Stretching zero-point energy of trifluoromethyl selenocyanate

Consider the 6 bonds of trifluoromethyl selenocyanate (SMILES N#C[Se]C(F)(F)F), leaving out all other motion: 1 is C–F (1.325 Å, a = 2.16 Å⁻¹); 2 is C–F (1.333 Å, a = 2.14 Å⁻¹); 3 is C–F (1.325 Å, a = 2.17 Å⁻¹); 4 is C–Se (2.003 Å, a = 1.55 Å⁻¹); 5 is C–Se (1.843 Å, a = 1.65 Å⁻¹); 6 is C–N (1.163 Å, a = 2.17 Å⁻¹). With Δrᵢ a bond's extension and aᵢ its Morse parameter, let xᵢ = aᵢΔrᵢ ∈ ℝ, pᵢ = −i∂/∂xᵢ and yᵢ = 1 − exp(−xᵢ). Wilson's kinetic matrix and B3LYP/def2-SVP force constants, rounded and without couplings under 0.4%, give symmetric matrices g and f. In cm⁻¹, H = p·gp + y·fy, with

p·gp = 10.7p₁² + 10.5p₂² + 10.8p₃² + 3.88p₄² + 4.4p₅² + 12.3p₆² − 4.3(p₁p₂ + p₂p₃) − 4.2p₁p₃ − 3.5(p₁p₄ + p₃p₄) − 2.5p₂p₄ − 0.1p₄p₅ − 10p₅p₆,
y·fy = 35800y₁² + 35500(y₂² + y₃²) + 24200y₄² + 33400y₅² + 103000y₆² + 8700(y₁y₂ + y₂y₃) + 9100y₁y₃ + 5700(y₁y₄ + y₃y₄) + 5800y₂y₄ + 1700y₄y₅ − 1200y₄y₆ + 3400y₅y₆.

Bound its lowest eigenvalue E. All claims are about this model, not about experiment.

Bounds, including any figure marked "at least", are rounded outwards (lower ones down, upper ones up); within lower bounds, ε and d·η/2 are rounded up, and the bonds' energies down. The percentages below come from the printed numbers.

Uncoupled, each bond would be a Morse oscillator with energy √(gᵢᵢfᵢᵢ) − gᵢᵢ/4, in all 616.243 + 607.908 + 616.493 + 305.455 + 382.254 + 1122.492 = 3650.845. Since |2gᵢⱼpᵢpⱼ| ≤ ε(gᵢᵢpᵢ² + gⱼⱼpⱼ²) for ε = |gᵢⱼ|/√(gᵢᵢgⱼⱼ), and likewise for f, paying for the cross terms leaves the shares (0.329, 0.399, 0.331, 0.248, 0.307, 0.32) of the gᵢᵢ and (0.652, 0.655, 0.651, 0.663, 0.941, 0.958) of the fᵢᵢ. So E ≥ 285.77 + 311.06 + 286.53 + 124.01 + 205.7 + 622.21 = 1835.28, and with one quantum in bond 4 the next level is at least 2081.86.

Completing a square with any vector field F(x) gives p·gp ≥ div F − F·g⁻¹F. Take F = N(y − η) for a matrix N with diagonal d, so that div F = Σdᵢ(1 − yᵢ), and put η = f⁻¹d/2. What remains is a quadratic form, and

E ≥ tr N − d·η/2 whenever f − Nᵀg⁻¹N ⪰ 0.

For N = diag(428, 440.2, 429.1, 154.9, 149.9, 763) that matrix has the pivots 12200, 9510, 5890, 2500, 23900, 12.7, and E ≥ 2365.1 − 4.77. The choice N = √(gf) makes the matrix vanish. Its trace is half the sum of the harmonic frequencies 501.5, 550.4, 1071.7, 1264.0, 1264.7, 2298.8, which before their rounding is at least 3475.54. It has d = (594.77, 588.37, 595.13, 272.71, 319.19, 1105.38) and η = (0.00643, 0.00643, 0.00650, 0.00332, 0.00442, 0.00531), whose unrounded values give d·η/2 ≤ 9.84.

From above, take the product of exp(−bᵢ(1 − mᵢ)xᵢ + bᵢyᵢ), with b = (57.84, 58.15, 57.33, 78.98, 87.13, 91.51) and means ⟨y⟩ = m = (0.00667, 0.00664, 0.00674, 0.0039, 0.00536, 0.0054). Its energy is 1821.17 (kinetic) + 1821.14 (variances) + 10.84 (m·fm). Ritz's method multiplies it by polynomials in y. Each distance below is to the best opposite bound, 3465.70 or 3466.26, relative to the anharmonic correction 9.84.

method | bound | distance | time
N diagonal | ≥ 2360.33 | 11200% | 30 ms
N on bonds that meet (22 entries) | ≥ 3453.8 | 127% | 50 ms
N full (36 entries) | ≥ 3465.70 | 5.7% | 20 ms
degree 0 (1 function) | ≤ 3653.2 | 1910% | 40 ms
degree 2 (28 functions) | ≤ 3491.8 | 265% | 40 ms
degree 4 (210 functions) | ≤ 3470.0 | 44% | 60 ms
degree 6 (924 functions) | ≤ 3466.8 | 11% | 70 ms
degree 8 (3003 functions) | ≤ 3466.26 | 5.7% | 200 ms

Temple's inequality cannot start, since 2081.86 is 1380 below the trial energy. So 3465.70 ≤ E ≤ 3466.26 for trifluoromethyl selenocyanate, and the uncoupled value is too high by at least 180.

Forcing some entries of N to zero, and maximizing its trace again, shows what the 5 kinds of pair with the largest |NᵢⱼNⱼᵢ| are worth; the loss is the fall in the lower bound. Couplings are relative to the geometric mean of the diagonal, and the correlation of the y's is the Ritz state's.

pairs | bonds | in g | in f | correlation | loss
(5,6) | C–Se, C–N | −0.680 | 0.029 | −0.352 | 500
(1,4) | C–F, C–Se | −0.272 | 0.097 | −0.180 | 110
(3,4) | C–F, C–Se | −0.270 | 0.097 | −0.180 | 110
(1,2) | C–F, C–F | −0.203 | 0.122 | −0.155 | 68
(2,3) | C–F, C–F | −0.202 | 0.123 | −0.155 | 68

Gaps and ratios use the printed bounds unless stated. Intermediate decimals and uncertified values are each rounded from full precision. The final lower bound is that of the full N, kept to eight decimals.